Conditions for an energy difference from 2-RDM bounds: 8 electrons in 7 orbitals of triplet methylnitrene with its C–H5 bond stretched to 2.55 Å

Triplet methylnitrene (CH₃N, SMILES C[N]), with its C–H5 bond stretched from 1.10 to 2.55 Å. Its heavy atoms lie in the xy plane. Bond lengths in Å: C–N 1.35; C–H4 1.10. We keep 8 electrons in 7 atom-centred combinations of ROHF/cc-pVDZ orbitals of the triplet, and freeze the other 8. They are 1 = sp(C→H4), 2 = s(H4), 3 = sp(N), 4 = p(C), 5 = p(N), 6 = s(H5), 7 = pz(N).

H = Σ h_pq E_pq + ½ Σ (pq|rs)(E_pq E_rs − δ_qr E_ps), where E_pq = a_p†a_q + b_p†b_q, and a and b annihilate up and down electrons. Our bounds are for this finite model, defined by these rounded integrals, with h_pq = h_qp, (pq|rs) = (qp|rs) = (rs|pq) and all others zero. Repulsion integrals under 3 were replaced by their mean field. All energies are in millihartree.
h11 = −2987, h22 = −2350, h33 = −3572, h44 = −2832, h55 = −3359, h66 = −1722, h77 = −3329, h12 = −393, h13 = 29, h14 = 10, h15 = −18, h16 = −2, h17 = −94, h23 = −12, h24 = −42, h25 = 10, h26 = −6, h27 = −7, h34 = −15, h35 = 1, h36 = −3, h37 = −18, h45 = −64, h46 = 17, h47 = −9, h56 = −6, h67 = −2
(11|11) = 814, (11|22) = 497, (11|33) = 279, (11|44) = 597, (11|55) = 326, (11|66) = 204, (11|77) = 328, (22|22) = 795, (22|33) = 216, (22|44) = 363, (22|55) = 244, (22|66) = 167, (22|77) = 246, (33|33) = 769, (33|44) = 290, (33|55) = 653, (33|66) = 150, (33|77) = 641, (44|44) = 616, (44|55) = 342, (44|66) = 229, (44|77) = 334, (55|55) = 716, (55|66) = 161, (55|77) = 630, (66|66) = 633, (66|77) = 159, (77|77) = 687
(12|12) = 15, (14|14) = 62, (17|17) = 3, (24|24) = 7, (35|35) = 103, (37|37) = 102, (45|45) = 7, (57|57) = 35
(11|12) = 7, (11|15) = −7, (11|16) = −3, (11|17) = −14, (11|23) = −8, (11|34) = −3, (11|37) = 6, (11|45) = −19, (11|46) = 11, (22|12) = 26, (22|13) = −3, (22|14) = 13, (22|15) = −6, (22|17) = −6, (22|23) = −13, (22|24) = 27, (22|26) = −5, (22|34) = −3, (22|35) = 6, (22|37) = 12, (22|45) = −5, (22|46) = 4, (22|47) = 4, (22|57) = 3, (33|12) = −4, (33|14) = 10, (33|17) = −5, (33|23) = 5, (33|24) = −3, (33|27) = 5, (33|34) = 3, (33|35) = −5, (33|45) = −23, (33|46) = 3, (44|12) = −12, (44|14) = −7, (44|17) = −4, (44|23) = −5, (44|24) = −12, (44|34) = 3, (44|35) = −4, (44|45) = −13, (44|46) = 8, (44|47) = −3, (55|12) = −5, (55|14) = 15, (55|23) = 3, (55|24) = −3, (55|27) = 5, (55|34) = 3, (55|35) = 7, (55|45) = −15, (55|46) = 4, (66|14) = −16, (66|24) = −7, (66|35) = −10, (66|46) = 3, (77|12) = −5, (77|14) = 13, (77|23) = 3, (77|24) = −4, (77|27) = 5, (77|34) = 4, (77|45) = −13, (77|46) = 4
(12|24) = 4, (13|37) = −5, (14|15) = −6, (14|34) = −3, (14|35) = 5, (14|57) = 3, (15|35) = −4, (17|37) = −3, (24|35) = 3, (34|35) = −11, (37|47) = 4, (37|57) = 3

Let Δ be the energy of the lowest quintet with 8 electrons less that of the lowest triplet with 8, which is a spin gap within these orbitals. The difference of two lower bounds only estimates Δ. A rigorous window takes each lower bound against the other state's upper bound, so its width is the sum of the two gaps. Which conditions narrow it? The variational 2-RDM (two-electron reduced density matrix) lower bound, or bootstrap, is a semidefinite program. Its unknowns are the one- and two-body moments (expectation values), and it minimizes ⟨H⟩ under conditions that the true state meets. The moments that it finds, the minimizer, need not be those of any state. They can be taken real, and averaged over spin rotations. For an open shell, averaging over rotations makes the program smaller but the bound weaker. We start with the sum rules ⟨N⟩ = 8, ⟨E_pq N⟩ = 8⟨E_pq⟩ and ⟨S²⟩ = 2 for the triplet, or ⟨N⟩ = 8, ⟨E_pq N⟩ = 8⟨E_pq⟩ and ⟨S²⟩ = 6 for the quintet, and with ⟨O†O⟩ ≥ 0 for every O that removes two electrons (the P condition), adds two (Q) or moves one (G). At each step we try further conditions, going on to larger ones, up to a limit, if none gains much. We shortlist them by their results, and from that list keep for both states the cheapest that narrows the window at least half as much as the best. Where a cost differs between the states we give the larger.

For orbital 1, say, α1 = a1†a1, β1 = b1†b1, α1′ = 1 − α1, n1 = E11, m1 = 2 − n1, q1 = n1 − 1, S1 is its spin, and z1 and s1 project on zero and single occupation. Numbers are computed in floating point unless they are called proved. Proved bounds are rounded outwards. Unproved energies and gains can be off by 1 in their last digit, as we round them so that they add up. Working uses the printed numbers, an expectation value given without working uses the unrounded moments, and a 0 may be a small number rounded.

The upper bounds come from trial states. Their main configurations are given as the number of electrons in each orbital, with their weights rounded down.
With 8 electrons, the lowest triplet eigenvector is at −14804.443, with 1121111 40.9%, 2021111 18.5%, 0221111 10.4%, 1122011 7.3%, 1120211 6.5%, 2020211 3.6%.
With 8 electrons, the lowest quintet eigenvector is at −14652.755, with 1121111 55.3%, 2021111 24.2%, 0221111 14.7%, 2120111 1.2%, 2121110 0.71%, 1021112 0.71%.
They put Δ at 151.688.

Step 1. P, Q and G leave gaps of 11.152 and 5.330. So the difference of the two lower bounds has an error of +5.822, and the window on Δ has width 16.482.

We look at the triplet. We show a few of the moments, rounded, in units of 10⁻⁴. We mostly pick ones that differ a lot from the trial state's, or that a test below depends on.
moment | meaning | trial state | minimizer
q5q7 | excess electrons in p(N) times excess electrons in pz(N) | −90 | −221
S2·S6 | spin correlation of s(H4) and s(H5) | 167 | 281
S4·S6 | spin correlation of p(C) and s(H5) | −793 | −1242
S5·S6 | spin correlation of p(N) and s(H5) | 750 | 1029
S5·S7 | spin correlation of p(N) and pz(N) | 941 | 1150
E64 | an electron from p(C) to s(H5) | −1494 | −1714
E71 | an electron from sp(C→H4) to pz(N) | 1871 | 2126
Against the trial state, the minimizer changes the terms of H that move no electrons by −9.17. Among the others, it saves most on moving an electron from sp(C→H4) to pz(N) (−5.97), then an electron from p(C) to s(H5) (−2.38).

To find the numbered tests, we scan thousands of simple inequalities at the minimizer, and pick a few that it breaks, favouring short ones with a large estimated gain.

Erdahl's T1 condition is ⟨O†O + OO†⟩ ≥ 0 for any sum O of products of three annihilators. The three-body terms cancel.
(1) This tests the spins and occupations of p(C), p(N) and pz(N) with the T1 operators u = a4a5b7, v = a4b5a7 and w = b4a5a7, writing (u,v) for ⟨u†v + vu†⟩.
(u,u) = ⟨α4α5β7 + α4′α5′β7′⟩ = ⟨1 − α4 − α5 − β7 + α4α5 + α4β7 + α5β7⟩ = 10000 − 5082 − 4931 − 5042 + 131 + 2995 + 2048 = 119
(v,v) = ⟨α4β5α7 + α4′β5′α7′⟩ = ⟨1 − α4 − β5 − α7 + α4β5 + α4α7 + β5α7⟩ = 10000 − 5082 − 4931 − 5042 + 3619 + 2256 + 2048 = 2868
(w,w) = ⟨β4α5α7 + β4′α5′α7′⟩ = ⟨1 − β4 − α5 − α7 + β4α5 + β4α7 + α5α7⟩ = 10000 − 5082 − 4931 − 5042 + 3619 + 2995 + 2815 = 4374
(u,v) = ⟨−a5†b7†b5a7⟩ = 767
(u,w) = ⟨−a4†b7†b4a7⟩ = −739
(v,w) = ⟨−a4†b5†b4a5⟩ = −3488
For O = 3u − 2v − w, (O,O) = 9(119) + 4(2868) + 4374 − 12(767) − 6(−739) + 4(−3488) = −1805, which is impossible. The trial state gives 591.

We look at the quintet.
moment | meaning | trial state | minimizer
S1·S2 | spin correlation of sp(C→H4) and s(H4) | −4127 | −4325
S1·S4 | spin correlation of sp(C→H4) and p(C) | 290 | 420
S2·S7 | spin correlation of s(H4) and pz(N) | 168 | 292
E54 | an electron from p(C) to p(N) | 122 | 344
E71 | an electron from sp(C→H4) to pz(N) | 1631 | 1663
Against the trial state, the minimizer changes the terms of H that move no electrons by −6.34. Among the others, it saves most on moving an electron from p(C) to p(N) (−6.60).

(2) This tests the amplitude for moving an electron from s(H4) to pz(N) with the T1 operators u = a1a2b4, v = a1b4a7 and w = b1a2a4.
(u,u) = ⟨α1α2β4 + α1′α2′β4′⟩ = ⟨1 − α1 − α2 − β4 + α1α2 + α1β4 + α2β4⟩ = 33
(v,v) = ⟨α1β4α7 + α1′β4′α7′⟩ = ⟨1 − α1 − β4 − α7 + α1β4 + α1α7 + β4α7⟩ = 1489
(w,w) = ⟨β1α2α4 + β1′α2′α4′⟩ = ⟨1 − β1 − α2 − α4 + β1α2 + β1α4 + α2α4⟩ = 2758
(u,v) = ⟨a7†a2 − a7†a2α1 − a7†a2β4⟩ = 246
(u,w) = ⟨−a1†b4†b1a4⟩ = 280
(v,w) = 0
For O = 19u − 3v − 2w, (O,O) = 361(33) + 9(1489) + 4(2758) − 114(246) − 76(280) + 12(0) = −12978, which is impossible. The trial state gives 8204.

T2 is like T1, but for products of a creator followed by two annihilators. T2′ extends T2 by letting each of its two squares add its own single annihilators, on any of the same orbitals, to O. Braces limit O to some orbitals. Three sets in braces give the orbitals for each of O's three factors. We can ask that a few orbitals have a positive reduced density matrix, with only the electron numbers and spins that the other orbitals can complete. Its higher moments are new unknowns, shared with any other condition on those orbitals.
A condition's cost is its number of Lagrange multipliers: one for an equation or inequality, and r(r + 1)/2 for each spin block with r rows, which makes 3724 for P, Q and G. Its gain is the rise in the bound when we add it and solve again.
To search for good orbitals for a type of condition, we estimate the gains of many choices for one state, solve with up to three of the most promising, and list the best for that state. Other candidates may just take the orbitals of a numbered test. In all we solve with 15 conditions, and list 8.
condition | cost | triplet's gain | quintet's gain | error | width
T1 on {1}{4}{2,7} | 13 | 0.020 | 1.051 | +6.853 | 15.411
T1 on {4,5,7} | 37 | 0.415 | 0.000 | +5.407 | 16.067
density matrix of {4,5,7} | 104 | 0.884 | 0.069 | +5.007 | 15.529
T2′ on {6,7}†{4}{5,6} | 146 | 1.084 | 0.000 | +4.738 | 15.398
density matrices of {4,5,6} and {4,5,7} | 208 | 1.680 | 0.167 | +4.309 | 14.635
(1) for every choice of orbitals | 210 | 0.657 | 0.000 | +5.165 | 15.825
T1 on {4,5,6,7} | 220 | 1.218 | 0.004 | +4.608 | 15.260
T1 on {1,2,4,7} | 220 | 0.263 | 1.791 | +7.350 | 14.428
We keep T1 on {1}{4}{2,7}, and the gaps become 11.132 and 4.279. The window is narrower, but the two errors cancel less well than before.

Step 2. The triplet has the larger gap.
moment | meaning | trial state | minimizer
q5q7 | excess electrons in p(N) times excess electrons in pz(N) | −90 | −217
S4·S6 | spin correlation of p(C) and s(H5) | −793 | −1235
S5·S6 | spin correlation of p(N) and s(H5) | 750 | 1019
S5·S7 | spin correlation of p(N) and pz(N) | 941 | 1148
E71 | an electron from sp(C→H4) to pz(N) | 1871 | 2128

The negative eigenvalues of the whole T1 matrix, over spin orbitals, add up to −2765 in those units, with most weight on products of the orbitals 457 (12%), 125 (8%), 456 (8%) and 124 (6%). Those of T2 add up to −12727, led by 5†45 (4%), 4†45 (4%), 7†45 (3%) and 5†57 (3%).

(3) This tests the spins and occupations of p(C), p(N) and pz(N) with the T1 operators u = a4a5b7, v = a4b5a7 and w = a4a6b7.
(u,u) = ⟨α4α5β7 + α4′α5′β7′⟩ = ⟨1 − α4 − α5 − β7 + α4α5 + α4β7 + α5β7⟩ = 116
(v,v) = ⟨α4β5α7 + α4′β5′α7′⟩ = ⟨1 − α4 − β5 − α7 + α4β5 + α4α7 + β5α7⟩ = 2872
(w,w) = ⟨α4α6β7 + α4′α6′β7′⟩ = ⟨1 − α4 − α6 − β7 + α4α6 + α4β7 + α6β7⟩ = 1708
(u,v) = ⟨−a5†b7†b5a7⟩ = 765
(u,w) = ⟨−a6†a5 + a6†a5α4 + a6†a5β7⟩ = 253
(v,w) = ⟨−a6†b7†b5a7⟩ = 174
For O = 11u − 3v − w, (O,O) = 121(116) + 9(2872) + 1708 − 66(765) − 22(253) + 6(174) = −13420, which is impossible. The trial state gives 5703.

Doublet or quartet limits O to that spin.
We solve with 16 conditions, and list 9.
condition | cost | triplet's gain | quintet's gain | error | width
(3) with any coefficients | 6 | 0.514 | 0.000 | +6.339 | 14.897
T1 on {2,7}{4,5}{1,4,7} | 246 | 2.162 | 0.842 | +5.533 | 12.407
density matrices of {1,2,7}, {4,5,6} and {4,5,7} | 312 | 2.161 | 0.638 | +5.330 | 12.612
quartet T1 | 630 | 1.438 | 0.001 | +5.416 | 13.972
T2′ on {1,6,7}†{5,6}{4,5,6} | 640 | 1.493 | 0.000 | +5.360 | 13.918
T1 on {2,5}{1,2,4}{1,3,4,7} | 771 | 2.455 | 1.712 | +6.110 | 11.244
T1 on {1,2,4,5,7} | 875 | 3.085 | 1.757 | +5.525 | 10.569
density matrices of {1,4,5,7} and {4,5,6,7} | 1756 | 3.664 | 0.897 | +4.086 | 10.850
quartet T2 on {1,2,4,5,6,7}†{1,4,5,7}{2,4,5,7} | 1830 | 1.920 | 0.015 | +4.948 | 13.476
We keep T1 on {2,7}{4,5}{1,4,7}, and the gaps become 8.970 and 3.437.

Step 3. The triplet has the larger gap.
moment | meaning | trial state | minimizer
S4·S6 | spin correlation of p(C) and s(H5) | −793 | −1055
S5·S6 | spin correlation of p(N) and s(H5) | 750 | 1128
E64 | an electron from p(C) to s(H5) | −1494 | −1719
E71 | an electron from sp(C→H4) to pz(N) | 1871 | 2095
E45E64 | electrons from p(N) to p(C) and from p(C) to s(H5) | −1141 | −1489

(4) This tests the amplitude for moving an electron from p(N) to s(H5) with the T1 operators u = a4a5b6, v = a4a6b6 and w = b4a5a6.
(u,u) = ⟨α4α5β6 + α4′α5′β6′⟩ = ⟨1 − α4 − α5 − β6 + α4α5 + α4β6 + α5β6⟩ = 59
(v,v) = ⟨α4α6β6 + α4′α6′β6′⟩ = ⟨1 − α4 − α6 − β6 + α4α6 + α4β6 + α6β6⟩ = 36
(w,w) = ⟨β4α5α6 + β4′α5′α6′⟩ = ⟨1 − β4 − α5 − α6 + β4α5 + β4α6 + α5α6⟩ = 4289
(u,v) = ⟨−a6†a5 + a6†a5α4 + a6†a5β6⟩ = 98
(u,w) = ⟨−a4†b6†b4a6⟩ = −704
(v,w) = ⟨a4†b6†b4a5⟩ = −391
For O = 8u − 4v + w, (O,O) = 64(59) + 16(36) + 4289 − 64(98) + 16(−704) − 8(−391) = −5767, which is impossible. The trial state gives 3524.

We solve with 17 conditions, and list 11.
condition | cost | triplet's gain | quintet's gain | error | width
T1 on {4}{6}{5,6} | 7 | 0.549 | 0.000 | +4.984 | 11.858
density matrix of {4,5,6} | 104 | 0.736 | 0.055 | +4.852 | 11.616
quartet T1 | 630 | 1.141 | 0.000 | +4.392 | 11.266
T1 on {1,3,4,5,6} | 875 | 1.267 | 0.105 | +4.371 | 11.035
T2′ on {4,5,6}†{1,4,5}{4,5,6} | 1446 | 0.702 | 0.000 | +4.831 | 11.705
density matrices of {1,4,5,6} and {4,5,6,7} | 1756 | 1.977 | 0.241 | +3.797 | 10.189
T1 on {1,2,3,4,5,6} | 2695 | 1.862 | 0.908 | +4.579 | 9.637
T2′ on {1,4,5,6,7}†{4,5}{1,4,5,6,7} | 4725 | 2.140 | 0.024 | +3.417 | 10.243
all of T1 | 6958 | 5.990 | 2.863 | +2.406 | 3.554
quartet T2 on {1,2,4,5,6,7}†{1,3,4,5,6,7}{2,3,4,5,6,7} | 8001 | 2.993 | 0.035 | +2.575 | 9.379
T2′ on {1,4,5,6,7} | 10455 | 2.462 | 0.045 | +3.116 | 9.900
We keep all of T1, and the gaps become 2.980 and 0.574.

Step 4. The triplet has the larger gap.
moment | meaning | trial state | minimizer
m3 | holes in sp(N) | 65 | 116
z3 | sp(N) empty | 18 | 40
S1·S7 | spin correlation of sp(C→H4) and pz(N) | −319 | −371
S3·S6 | spin correlation of sp(N) and s(H5) | 0 | 20
E71 | an electron from sp(C→H4) to pz(N) | 1871 | 1962

(5) The spin of s(H5) can couple to sp(N) only while that holds one electron, and S3·S6 is −¾ in a singlet and ¼ in a triplet. So S3·S6 ≤ ¼ s3.
⟨¼ s3 − S3·S6⟩ = ¼(35) − 20 = −11.25, which is impossible. The trial state gives 7.

condition | cost | triplet's gain | quintet's gain | error | width
density matrix of {3,6} | 15 | 0.043 | 0.001 | +2.364 | 3.510
(5) for every choice of orbitals | 42 | 0.040 | 0.000 | +2.366 | 3.514
density matrices of {1,2,3,6} and {1,3,6,7} | 1756 | 0.260 | 0.063 | +2.209 | 3.231
T2′ on {1,3,5,6}†{2,3,6}{1,2,4,6,7} | 8197 | 0.263 | 0.007 | +2.150 | 3.284
We keep the density matrices of {1,2,3,6} and {1,3,6,7}, and the gaps become 2.720 and 0.511.

In one more step we find no promising test that differs much from the earlier ones. We solve with 3 conditions, but the one that we would keep narrows the window by only 15%. We stop without it.

For comparison, P, Q and G would leave 2.980 and 0.574 with all of T1 at a cost of 6958, or 0.501 and 0.091 with all of T2′ at a cost of 74781.

For the member of the multiplet with Sz = S, which S₊ annihilates, instead of the average over rotations, P, Q and G alone would cost 10675 and leave an energy gap of 4.075 for the triplet and 0.010 for the quintet.

For the conditions that we kept, the Lagrange multipliers write H as a constant plus terms with nonnegative expectation values (a sum-of-squares certificate, too long to print). Rounding them and the trial states, checking in exact arithmetic and rounding the result outwards proves −14807.164 ≤ E(triplet) ≤ −14804.443 and −14653.267 ≤ E(quintet) ≤ −14652.754.
So 151.176 ≤ Δ ≤ 154.410.